The Hartree–Fock weight in nitrosoethylene, from energy moments

Nitrosoethylene, C₂H₃NO, is the planar all-trans zigzag CH₂–CH–N–O, numbered 1 to 4 in that order. Its chain bonds lie in the yz plane at ±30° to +y, with the even atoms towards +z, and all its angles are 120°. It has C1–C2 = 1.34, C2–N3 = 1.41, N3–O4 = 1.21 and C–H = 1.09 Å. Ĥ is the Coulomb Hamiltonian of 4 π electrons (26 more are frozen) in 4 orbitals: π₁² π₂² of Hartree–Fock (RHF) in cc-pVDZ, and the 2 virtual π combinations closest to the STO-3G space. Its rounded integrals define a finite-basis problem, not the continuum one. Energies are in mEh, with totals counted from E(RHF) = −206.691 Eh. The Fock levels are π₁ −595 (46% on O4), π₂ −405, π₃ 125 (35% on N3) and π₄ 314 (42% on C2). Percentages are uncertified weights of orbitals on atoms and, below, of vectors in excitations i → a of the RHF determinant (only the largest are listed).

ψ is the lowest of 20 ¹A′ states (in Cs), with energy E₀. Bound w = |⟨Φ|ψ⟩|², for the RHF determinant Φ, from its Lanczos coefficients a_k (diagonal) and b_k, which encode its energy moments, and a sharp floor under the second level. Bounds are rounded outwards. Widths are taken from the printed bounds; other table entries, intermediate steps and diagnostics use unrounded values.

As exceptions, (V/D)², the share of the variance and the share of the slack come from the printed numbers.

The second ¹A′ level (32% π₂ → π₃), rounded down, is β = 262. A verified Cholesky factorization of Ĥ − β plus a rank-one term proves that only ψ lies below it (this step needs the whole matrix, and is not timed below). So w is Φ's whole weight below 262. These are the heaviest excitations in ψ, each with the norm V and mean energy D of its part of ĤΦ, and the first-order weight (V/D)² (all uncertified):
excitation | coupling V | energy D | (V/D)² | weight in ψ
π₁² → π₃² | 121 | 881 | 0.019 | 0.019
π₂² → π₃² | 78 | 714 | 0.012 | 0.016
π₁² → π₃ π₄ | 89 | 1263 | 0.0050 | 0.011
π₁ π₂ → π₃ π₄ | 82 | 1016 | 0.0065 | 0.010
π₂² → π₃ π₄ | 54 | 883 | 0.0037 | 0.0096

Their V² make up 75% of the variance, b₁² = 226.28². With a₁ = 0, Cantelli's inequality gives w ≥ 262²/(262² + 226.28²) ≈ 0.572. Next, a₂ = 779.61, so the Ritz values are 389.805 ∓ √(389.805² + 226.28²) = −60.92 and 840.53. As E₀ is below the first, averaging (Ĥ − 840.53)² in Φ gives w ≤ (226.28² + 840.53²)/901.45² ≈ 0.933 (Gauss). For the other side, the pivots of the Lanczos matrix minus β start from d₁ = −262, with d₂ = 779.61 − 262 + 226.28²/262 = 713.0. Closing the chain with a* = β + b₂²/d₂ = 262 + 297.00²/713.0 = 385.7 makes β an eigenvalue, with the levels −76.9, 262 and 980.2 (Gauss–Radau) and the lowest eigenvector (1, −0.3398, 0.2182). No spectrum with these moments has less weight below β (Chebyshev–Markov–Stieltjes), so w ≥ 1/(1 + 0.3398² + 0.2182²) ≈ 0.859.

Repeating this for 7 steps (0.2 ms to find a_k and b_k), the lowest levels also enclose E₀ (Lehmann, Ritz). The last column uses the uncertified w = 0.91126:
k | a_k | b_k | d_k | a* | E₀ ≥ | E₀ ≤ | w ≥ | w ≤ | width/(1 − w)
1 | 0 | 226 | −262 | 67 | −195.5 | 0 | 0.572 | 1 | 4.8
2 | 780 | 297 | 713 | 386 | −76.9 | −60.9 | 0.859 | 0.933 | 0.83
3 | 1221 | 453 | 835 | 507 | −68.0 | −65.8 | 0.904 | 0.918 | 0.16
4 | 958 | 431 | 450 | 674 | −67.31 | −66.89 | 0.9096 | 0.9131 | 0.039
5 | 1275 | 519 | 601 | 711 | −67.171 | −67.085 | 0.91083 | 0.91172 | 0.010
6 | 1305 | 442 | 594 | 591 | −67.140 | −67.125 | 0.91116 | 0.91135 | 0.0021
7 | 1145 | 333 | 553 | 463 | −67.1341 | −67.1323 | 0.911242 | 0.911268 | 0.00029

At k = 3, 52% of the slack is in the lower bound, whose spectrum puts 0.027 at 262. The true second level has 2.2×10⁻⁵, and the heaviest excited levels have 0.015 at 336 (61% π₂ → π₃), 0.024 at 597 (43% π₂² → π₃²) and 0.028 at 788 (36% π₂² → π₄²), uncertified. Lowering β to 97 or −1 would leave w ≥ 0.878 or 0.749. Knowing E₀ = −67.13 would give Eckart's w ≥ 262/329.13 ≈ 0.796, and Gordon's w ≤ 1/(1 + (67.13/226.28)²) ≈ 0.920, and then [0.902, 0.914] at k = 2, [0.9101, 0.9116] at k = 3 and [0.91103, 0.91132] at k = 4.

Varying C1–C2, with new orbitals each time:
C1–C2 | b₁ | a₂ | b₂ | β | w ≥ (Cantelli) | w at k = 2 | w later | heaviest excitation
1.20 Å | 227 | 827 | 292 | 311 | 0.652 | [0.885, 0.939] | [0.9220, 0.9243] at k = 4 | 2.3% π₁² → π₃²
1.34 Å | 226 | 780 | 297 | 262 | 0.572 | [0.859, 0.933] | [0.9096, 0.9131] at k = 4 | 1.9% π₁² → π₃²
1.50 Å | 226 | 739 | 318 | 214 | 0.473 | [0.816, 0.927] | [0.8916, 0.8936] at k = 5 | 3.0% π₂² → π₃²
1.60 Å | 225 | 719 | 333 | 189 | 0.413 | [0.784, 0.924] | [0.8764, 0.8796] at k = 5 | 4.4% π₂² → π₃²

So w falls at each step from 1.20 Å to 1.60 Å.